Ground-state bootstrap of a loop of three Josephson junctions

Superconducting islands 1 and 2 and the ground, 0, are joined by the junctions 1–0 (area 0.5), 1–2 and 2–0 (two pairs at a time). A junction of the default area, 1, has capacitance C and Josephson energy 6, in units of e²/2C. A further capacitance C joins each of 1–0 and 2–0. H = 4nᵀc⁻¹n + V, where c is the capacitance matrix in units of C, nⱼ = −i ∂/∂φⱼ counts Cooper pairs, with no cut-off, and
  V = −3 cos φ₁ − 6 cos(φ₁ − φ₂) − 6 cos 2φ₂.
Bound the ground energy E₀ on both sides.

Bounds, including derived ones, are rounded outwards (lower ones down, upper ones up). Gaps and growth factors come from the printed numbers.

Here c = [2.5, −1; −1, 3], so the charging energy is (24n₁² + 16n₁n₂ + 20n₂²)/13. The ground state is invariant under (φ₁, φ₂) → (−φ₁, −φ₂). For an angle θ, write i[H, θ] = 2κm with [θ, m] = i, and V′ = i[m, V]. The stationarity of m sin tθ is the recursion 2κt⟨m cos tθ m⟩ = ⟨V′ sin tθ⟩ − ½κt³⟨cos tθ⟩. For instance, at t = 1:
  θ = φ₁: κ = 24/13, m = (3n₁ + n₂)/3, V′ = 3 sin φ₁ + 4 sin(φ₁ − φ₂) + 4 sin 2φ₂
    ⟨m cos θ m⟩ = (39 − 24⟨cos φ₁⟩ + 52⟨cos φ₂⟩ − 39⟨cos 2φ₁⟩ − 52⟨cos(2φ₁ − φ₂)⟩ − 52⟨cos(φ₁ + 2φ₂)⟩ + 52⟨cos(φ₁ − 2φ₂)⟩)/96
  θ = φ₁ − φ₂: κ = 28/13, m = (4n₁ − 3n₂)/7, V′ = (12 sin φ₁ + 42 sin(φ₁ − φ₂) − 36 sin 2φ₂)/7
    ⟨m cos θ m⟩ = (273 + 78⟨cos φ₂⟩ + 234⟨cos(φ₁ + φ₂)⟩ − 98⟨cos(φ₁ − φ₂)⟩ − 78⟨cos(2φ₁ − φ₂)⟩ − 273⟨cos(2φ₁ − 2φ₂)⟩ − 234⟨cos(φ₁ − 3φ₂)⟩)/392
  θ = 2φ₂: κ = 80/13, m = 0.2n₁ + 0.5n₂, V′ = 0.6 sin φ₁ − 1.8 sin(φ₁ − φ₂) + 6 sin 2φ₂
    ⟨m cos θ m⟩ = (390 + 117⟨cos(φ₁ + φ₂)⟩ − 400⟨cos 2φ₂⟩ − 39⟨cos(φ₁ + 2φ₂)⟩ + 39⟨cos(φ₁ − 2φ₂)⟩ − 117⟨cos(φ₁ − 3φ₂)⟩ − 390⟨cos 4φ₂⟩)/1600

For a real periodic F, H is the local energy ε = (H exp F)/exp F plus a positive form in the operators ∂ⱼ − ∂ⱼF. Take
  F = 0.7 cos φ₁ + 0.8 cos(φ₁ − φ₂) + 0.5 cos 2φ₂
  ∂₁F = −0.7 sin φ₁ − 0.8 sin(φ₁ − φ₂)
  ∂₂F = 0.8 sin(φ₁ − φ₂) − sin 2φ₂
  ε = (−621 − 555 cos φ₁ − 224 cos φ₂ + 147 cos 2φ₁ − 240 cos(φ₁ + φ₂) − 1390 cos(φ₁ − φ₂) − 950 cos 2φ₂ + 224 cos(2φ₁ − φ₂) + 140 cos(φ₁ + 2φ₂) − 140 cos(φ₁ − 2φ₂) + 224 cos(2φ₁ − 2φ₂) + 240 cos(φ₁ − 3φ₂) + 250 cos 4φ₂)/325
A sum of squares proves ε ≥ −9.16, so E₀ ≥ −9.16.

At level L, an operator O combines products of up to L of V's exponentials, and of up to L − 1 with one nⱼ. Every state has ⟨O†O⟩ ≥ 0, and the ground state is stationary and has ⟨O†[H, O]⟩ ≥ 0 too. The least and greatest ⟨H⟩ that they allow bound E₀, by exactly checked semidefinite duals. The gap is from the lower bound to the best trial energy, relative to the zero-point energy, E₀ − min V ≈ 6.66.

L | operators | lower, from ⟨O†O⟩ alone | lower | upper | gap | seconds
1 | 9 | −9.17 | −8.97 | none | 0.095 | 0.06
2 | 39 | −8.3478 | −8.3406 | −3.09 | 3.5×10⁻⁴ | 0.5
3 | 103 | −8.3394 | −8.338323 | −3.78 | 1.0×10⁻⁵ | 12

Trial states give E₀ ≤ −7.87 (a product state) and E₀ ≤ −8.338256 (all |nⱼ| ≤ 15). With constraints left out at level 2:

restriction | lower | distance from the best trial energy grows by
only multiples of one term's angle | −8.363 | ×11
no product of two exponentials | −8.395 | ×24
no new operator uses φ₁ | −8.375 | ×16
no new operator uses φ₁ − φ₂ | −8.383 | ×19
no new operator uses 2φ₂ | −8.367 | ×12

The constraints bound other means too. The last two columns are uncertified.

mean of | certified at level 2, with ⟨H⟩ ≤ the trial energy | an optimum of ⟨O†O⟩ ≥ 0 at level 1 | product state
cos φ₁ | [0.8220, 0.8252] | 0.82 | 0.83
cos(φ₁ − φ₂) | [0.8250, 0.8268] | 0.82 | 0.76
cos 2φ₂ | [0.6557, 0.6584] | 0.67 | 0.68
n₁² | [0.7522, 0.7589] | 0.62 | 0.69
n₁n₂ | [−0.3867, −0.3820] | −0.32 | 0 within 10⁻⁴
n₂² | [1.366, 1.379] | 1.00 | 1.29

O = −sin φ₁ − 0.3 sin(φ₁ − φ₂) has zero mean, ⟨O[H, O]⟩ ≤ 2.019 and ⟨O²⟩ ≥ 0.404, so E₁ − E₀ ≤ 4.998 (diagonalization gives 4.582). Second-order perturbation theory gives −13.72, which is provably too low. The harmonic approximation min V + ½Σω, with min V ≈ −15 and ω ≈ 5.27, 9.11, gives −7.81, which is provably too high.